The head of the 1 ← 0 band of ²⁶Mg¹⁰⁹Ag

For the ²Σ⁺ state of ²⁶Mg¹⁰⁹Ag, with electron spin ignored, let ρ = r/(2.626 Å) > 0 be the scaled bond length and z = 1 − 1/ρ. At rotational quantum number J, in cm⁻¹,

H_J = 0.1165(−d²/dρ² + J(J + 1)/ρ²) + V, V = 86200z² − 121000z³ − 132000z⁴ − 274000z⁵ + 3100000z⁶.

The constant B = 0.1165 belongs to the reduced mass 20.978 u. V was fitted to B3LYP/def2-TZVPP energies from 2.32 to 3.18 Å (rms error 1 cm⁻¹ about its unrounded minimum) and made to keep a single well outside that range; the rounded numbers define H_J.

Its eigenvalues are E(v, J), v = 0, 1, …. The R branch has lines R(J) = E(1, J + 1) − E(0, J). Find a J at which they stop rising and turn back, and prove it. All claims are about this model, not about experiment.

Bounds, including derived ones, are rounded outwards (lower ones down, upper ones up). Widths come from the rounded bounds, not all of which are printed.

An uncertified grid solution has rotational constants B₀ = 0.1160070 and B₁ = 0.1150073. With m = J + 1 the lines are then near 197.35 + 0.2310143m − 0.0009997m², highest at J ≈ 114.54. The centrifugal term −4Dm³, with D = 0.1165²/86200 = 1.57×10⁻⁷, moves this to 104.1, and the grid's own lines peak at J = 100. A proof needs opposite signs for

R(100) − R(99) = E(1, 101) − E(1, 100) − E(0, 100) + E(0, 99),
R(101) − R(100) = E(1, 102) − E(1, 101) − E(0, 101) + E(0, 100).

Upper bounds alone decide neither. Sharp lower bounds up to v = 1 need a rough one on v = 2. Sturm's theorem gives V ≥ 52700(z + 0.006)² − 6 on z < 1. This Kratzer potential has the exact levels 52700·1.006²·(1 − g/n²) − 6, with g = 52700/0.1165 = 452360.515 and n = v + ½ + √(g + (J + ½)²). Hence E(2, 99) ≥ 1517.9 (n = 682.397614), E(2, 100) ≥ 1540.3 (n = 682.544679), E(2, 101) ≥ 1562.8 (n = 682.693182) and E(2, 102) ≥ 1585.5 (n = 682.843123).

At J = 101, the 2 functions ρ^(830 + k) exp(−814ρ), k = 0, 1, have Ritz values θ = 1277.986, 1464.885, rounded up. The residuals (H − θᵢ)φᵢ of the Ritz vectors have the Gram matrix

G ≈ [20.65, −6.793; −6.793, 79.42].

The distances to 1562.8 are d = 284.8, 97.92. Lehmann's lower bounds are the eigenvalues of the matrix form of Temple's formula,

θᵢδᵢⱼ − Gᵢⱼ/√(dᵢdⱼ) ≈ [1277.913, 0.041; 0.041, 1464.074],

namely E(0, 101) ≥ 1277.913 and E(1, 101) ≥ 1464.073.

The table's first two rows take their upper bounds from ρ^830 to ρ^831, times exp(−814ρ), and each later row adds one power at either end. Widths of enclosures are relative to 2B = 0.233, the spacing of lines near the band's origin. Bounds that are not printed are kept to 7 decimals. Lehmann's times leave out optimizing the Kratzer potential and the exponents.

lower bounds | width of E(0, 101) | width of E(1, 101) | R(100) − R(99) | R(101) − R(100) | time
Kratzer | 8500% | 23200% | [−74, 74] | [−74, 74] | 200 ms
Lehmann, 2 functions | 31% | 348% | [−0.9, 0.9] | [−1.0, 0.9] | 20 ms
Lehmann, 4 functions | 0.19% | 339% | [−0.8, 0.8] | [−0.8, 0.8] | 20 ms
Lehmann, 6 functions | 0.031% | 0.62% | [−0.0015, 0.0016] | [−0.0042, −0.0011] | 20 ms
Lehmann, 8 functions | 8.6×10⁻⁵% | 0.040% | [−0.00002, 0.00017] | [−0.00277, −0.00256] | 30 ms
Lehmann, 10 functions | 4.3×10⁻⁵% | 0.00090% | [0.0000793, 0.0000835] | [−0.0026600, −0.0026554] | 40 ms
Lehmann, 12 functions | 4.3×10⁻⁵% | 4.3×10⁻⁵% | [0.0000813, 0.0000817] | [−0.0026579, −0.0026575] | 40 ms

Both signs are first decided with 10 functions. The last row gives

J | E(0, J) | E(1, J + 1) | R(J)
99 | [1232.6155000, 1232.6155001] | [1442.1810259, 1442.1810260] | [209.5655258, 209.5655260]
100 | [1255.1762530, 1255.1762531] | [1464.7418604, 1464.7418605] | [209.5656073, 209.5656075]
101 | [1277.9494560, 1277.9494561] | [1487.5124057, 1487.5124058] | [209.5629496, 209.5629498]

So the R branch of ²⁶Mg¹⁰⁹Ag turns back at J = 100, about 12.2 cm⁻¹ above the band's origin. The rigid estimate 114.54 is 15 lines too late, and the corrected one, 104.1, is 4 lines too late.

Gaps and ratios use the printed bounds unless stated. Intermediate decimals and uncertified values are each rounded from full precision, but the formula for the lines and both estimates of J use the printed constants.